Weighted cluster bounds for the two-orbital Hubbard model on the strained honeycomb lattice at n = 9/8

Spin-½ electrons move on an infinite two-dimensional lattice with sites A and B in each cell. Each site i also has a second orbital, labelled i′. Each cell's bonds, with the far end's cell offset in brackets, are of two types:
  α (zigzag chains): B–A(1,0), B–A(0,1), with t = 1, t′ = 0.5
  β (between chains): A–B, with t = 2, t′ = 1
Each site has three bonds.

  H = Σ_bonds [−t T_ij − t′ T_i′j′] + Σ_sites [U d_i + U₂ d_i′ + U′ n_i n_i′],

with T_ij = Σ_σ (c†_iσ c_jσ + h.c.), n_i = n_i↑ + n_i↓ and d_i = n_i↑ n_i↓. Here U = 4, U₂ = 4 and U′ = 4. There are n = 9/8 electrons per site, or 9/4 per cell, and e is the ground-state energy per site. How well do clusters of 2 to 4 sites bound e from below?

Bounds are rounded outwards (lower ones down, upper ones up), and levels are rounded down unless marked “about”. Unless stated otherwise, gaps and percentages come from the printed numbers.

Single bonds. Sharing each site's terms equally among its bonds writes H − μ Σ (n_i + n_i′), with μ = 0.8, as a sum of two-site operators h.
  α, 2 per cell: h = −T_12 − 0.5 T_1′2′ + (4/3)(d_1 + d_1′ + d_2 + d_2′) + (4/3)(n_1 n_1′ + n_2 n_2′) − (4/15)(n_1 + n_1′ + n_2 + n_2′). With N = 0 to 8 electrons the lowest levels are 0, −19/15, 2/15 − (2/3)√10 ≥ −1.9749, −1.5737, −0.5409, 1.8930, 106/15 − (2/3)√10 ≥ 4.9584, 137/15 and 208/15.
  β, 1 per cell: h = −2 T_12 − T_1′2′ + (4/3)(d_1 + d_1′ + d_2 + d_2′) + (4/3)(n_1 n_1′ + n_2 n_2′) − (4/15)(n_1 + n_1′ + n_2 + n_2′). The levels are 0, −34/15, 2/15 − (2/3)√37 ≥ −3.9219, −3.9660, −3.3793, −0.4993, 106/15 − (2/3)√37 ≥ 3.0114, 122/15 and 208/15.
A cell has ⟨Σ (n_i + n_i′)⟩ = 2.25, so e ≥ [2 × (−1.9749) − 3.966 + 0.8 × 2.25]/2 = −3.0579.

Upper bounds come from trial states. Uncorrelated sites, filled at random so as to minimize just the on-site terms, have energy 0.5. A Hartree–Fock state (local spins up to 0.17 per orbital, hardly any net spin) gives e ≤ −0.9925. Separate strips holding 5/6 of the bonds, in matrix-product states of bond dimension 120, give e ≤ −1.1657. A gap is the distance from a lower bound to −1.1657, relative to the energy 0.5 + 1.1657 = 1.6657 gained over the uncorrelated sites.

Anderson's clusters. Averaging a ground state over the lattice's symmetries keeps its energy and gives equivalent terms equal means. All sites are equivalent. So if a cluster operator h has the same total coefficient, for each type of term, as one cell of H − μ Σ (n_i + n_i′), then 2e − 2.25μ = ⟨h⟩, which is at least the lowest level λ of h over all sectors of particle number and Sᶻ. Each bound has its own best μ, and a cluster's means refer to a mixture of the lowest states of h with the right density. The table gives the lower bound on e when each total is shared equally, and when the shares are optimized. Sites are named by position, so B10 is site B of cell (1,0).
row | sites | shape | bonds | largest sector | equal weights | optimized | gap | seconds
(a) | A00 B00 A01 | path | 1α 1β | 400 | −2.2303 | −2.1126 | 57% | 0.4
(b) | A00 B00 A01 B01 | path | 1α 2β | 4900 | −2.0203 | −1.8454 | 41% | 7
(c) | A00 B00 A01 A10 | star | 2α 1β | 4900 | −2.0164 | −1.7505 | 35% | 8

Number the sites as listed, from 1. Row (a) has bonds α 23, β 12. In its certificate, at μ = 1.28, h is the sum over rows of the coefficient times the average of the operators.
operators | equal share | mean at equal shares (uncertified) | optimized coefficient, rounded
d_i, total 8:
  d_1 | 1/3 | 0.05 | 1.47
  d_2 | 1/3 | 0.16 | 5.06
  d_3 | 1/3 | 0.05 | 1.47
d_i′, total 8:
  d_1′ | 1/3 | 0.02 | 1.84
  d_2′ | 1/3 | 0.03 | 4.31
  d_3′ | 1/3 | 0.02 | 1.85
n_i n_i′, total 8:
  n_1 n_1′ | 1/3 | 0.15 | 1.61
  n_2 n_2′ | 1/3 | 0.30 | 4.78
  n_3 n_3′ | 1/3 | 0.15 | 1.61
n_i, total −2.56:
  n_1 | 1/3 | 0.57 | −0.7
  n_2 | 1/3 | 0.87 | −1.16
  n_3 | 1/3 | 0.57 | −0.7
n_i′, total −2.56:
  n_1′ | 1/3 | 0.46 | −0.42
  n_2′ | 1/3 | 0.45 | −1.71
  n_3′ | 1/3 | 0.46 | −0.43
The terms that leave no choice add −2 T_23 − T_2′3′ − 2 T_12 − T_1′2′.
With 0, 1, 2, … electrons the lowest levels are about 0.00, −3.77, −6.43, −7.106, −7.104, −6.16, −4.59, −1.84, 1.89, 7.16, 13.28, 23.52, 37.76. The proved minimum gives e ≥ [−7.1061 + 1.28 × 2.25]/2 ≥ −2.1131. A separate certificate, not shown, has less rounded coefficients, and its own minimum over all particle numbers gives −2.1126. Equal weights let ⟨n_2⟩ exceed ⟨n_3⟩ by 0.30, and the optimum brings both to about 0.67.

Reweighting (a) gains 0.1177, or 11% of its gap at equal weights. By the unrounded bounds of separate runs, reweighting only n_i with n_i′ gives 70% of that gain, only d_i with d_i′ gives 50% and only n_i n_i′ gives 29%. Reweighting all but n_i with n_i′ gives 85%, all but d_i with d_i′ gives 79% and all but n_i n_i′ gives 72%.

The gap 0.9469 of (a) splits among the terms of H by the difference of their uncertified means:
term | coefficient per site | mean in the bound | in the best trial state | part of the gap
T_ij on α bonds | −1 | 1.2487 | 0.3149 | 0.934
T_i′j′ on α bonds | −0.5 | 0.8326 | 0.1665 | 0.333
T_ij on β bonds | −1 | 1.2487 | 1.6794 | −0.431
T_i′j′ on β bonds | −0.5 | 0.8326 | 0.2129 | 0.310
d_i | 4 | 0.0815 | 0.1678 | 0.345
d_i′ | 4 | 0.0218 | 0.0004 | −0.086
n_i n_i′ | 4 | 0.2010 | 0.0864 | −0.458

Result: −1.7505 ≤ e ≤ −1.1657, a gap of 35%. The lower bound comes from row (c), by a separate certificate that is not shown. The best mean-field energy found, −0.9925, is too high by 0.1732 to 0.7580.